Intermediate Hamiltonians for a Coulomb potential with delayed screening

In the continuum in three dimensions, H = −½∇² + V(r) in atomic units, with V(r) = −(1/r + 0.1)e^(−0.1r). Bound the lowest level E with ℓ = 1, by splitting off a solvable Coulomb Hamiltonian H₀ and projecting the rest on N functions. Errors, in brackets, are relative to the binding energy.

Bounds are rounded outwards (lower ones down, upper ones up), and the Sturmians' κ and Z in the safe direction. Errors come from the printed numbers.

Write H = H₀ + W with W > 0. By Cauchy–Schwarz, W ≥ Σ|i⟩(B⁻¹)ᵢⱼ⟨j| for any N functions, where Bᵢⱼ = ⟨i|1/W|j⟩. Bazley takes H₀'s lowest eigenstates, so the levels are bounded below by those of an N×N matrix, but capped at the first level of H₀ that is left out. Ritz's upper bound uses ⟨i|W|j⟩ in place of B⁻¹. Integrals and eigenvalues are enclosed in interval arithmetic, and errors are measured from the middle of a validated node count's interval. The tables give that matrix's lowest eigenvalue, the cap, and the resulting bounds.

For ℓ = 1, −0.108095828 < E < −0.108095826, and the next level is between −0.0293260 and −0.0293259. The base potential −1.05/r leaves W = 1.05/r + (−1/r − 0.1)e^(−0.1r). H₀'s levels begin −441/3200, −49/800 and −441/12800, and its first two reduced radial functions are r²e^(−21r/40) and (1 − 7r/40)r²e^(−7r/20). In the first, ⟨1/W⟩ ≈ 33.9797, whose inverse 0.0294293 replaces ⟨W⟩ ≈ 0.0297417. For N = 2, with normalized functions, B ≈ [[33.9797, 0.248036], [0.248036, 31.4212]] and B⁻¹ ≈ [[0.0294310, −0.000232326], [−0.000232326, 0.0318275]].
N | matrix's lowest | cap | lower | Ritz | lower, next level
1 | −0.108383 | −49/800 | −0.10839 (0.27%) | −0.108070 (0.024%) | −0.0613 (109%)
2 | −0.108382 | −441/12800 | −0.10839 (0.27%) | −0.108070 (0.024%) | −0.0345 (18%)
3 | −0.108382 | −0.02205 | −0.10839 (0.27%) | −0.108071 (0.023%) | −0.029423 (0.33%)
4 | −0.108382 | −49/3200 | −0.10839 (0.27%) | −0.108071 (0.023%) | −0.029422 (0.33%)
6 | −0.108382 | −441/51200 | −0.10839 (0.27%) | −0.108071 (0.023%) | −0.029421 (0.32%)

Bound Coulomb states are not complete, but the Sturmians Sₙ, which are r² e^(−κr) times Laguerre polynomials orthonormal in the weight 1/r, are. With a base −Z/r, they make H₀ + ½κ² diagonal, with entries κ(n + 2) − Z for n = 0, 1, …. Projecting W on Sₙ/r then proves E ≥ −½κ² if that diagonal plus B⁻¹ is positive, and no omitted entry is negative. Any Z ≥ 1 keeps W positive, and Z is taken about as large as the omitted entries allow. The Ritz column uses its own κ, at which −½κ² is its result. For N = 1, κ = 0.46502 and Z = 1.39 give the entries −0.45996 and 0.00506, and B⁻¹ ≈ 0.4599613 lifts the first to 1.3×10⁻⁶. For N = 2, κ = 0.4649681 and Z = 1.85 give the entries −0.9200638, −0.4550957 and 0.0098724. Then B ≈ [[1.0830393, 0.067476037], [0.067476037, 1.0121704]], and the sum [[0.0071146, −0.061810], [−0.061810, 0.53700]] has determinant 6.4×10⁻⁸.
N | κ | Z | lower | Sturmian Ritz | time
1 | 0.46502 | 1.39 | −0.108122 (0.024%) | −0.1061 (1.8%) | 90 ms
2 | 0.4649681 | 1.85 | −0.1080977 (0.0017%) | −0.1080883 (0.0070%) | 0.2 s
3 | 0.46496464 | 2.3 | −0.10809606 (0.00022%) | −0.1080926 (0.0030%) | 0.4 s
From below, one Sturmian beats the best result with six bound states.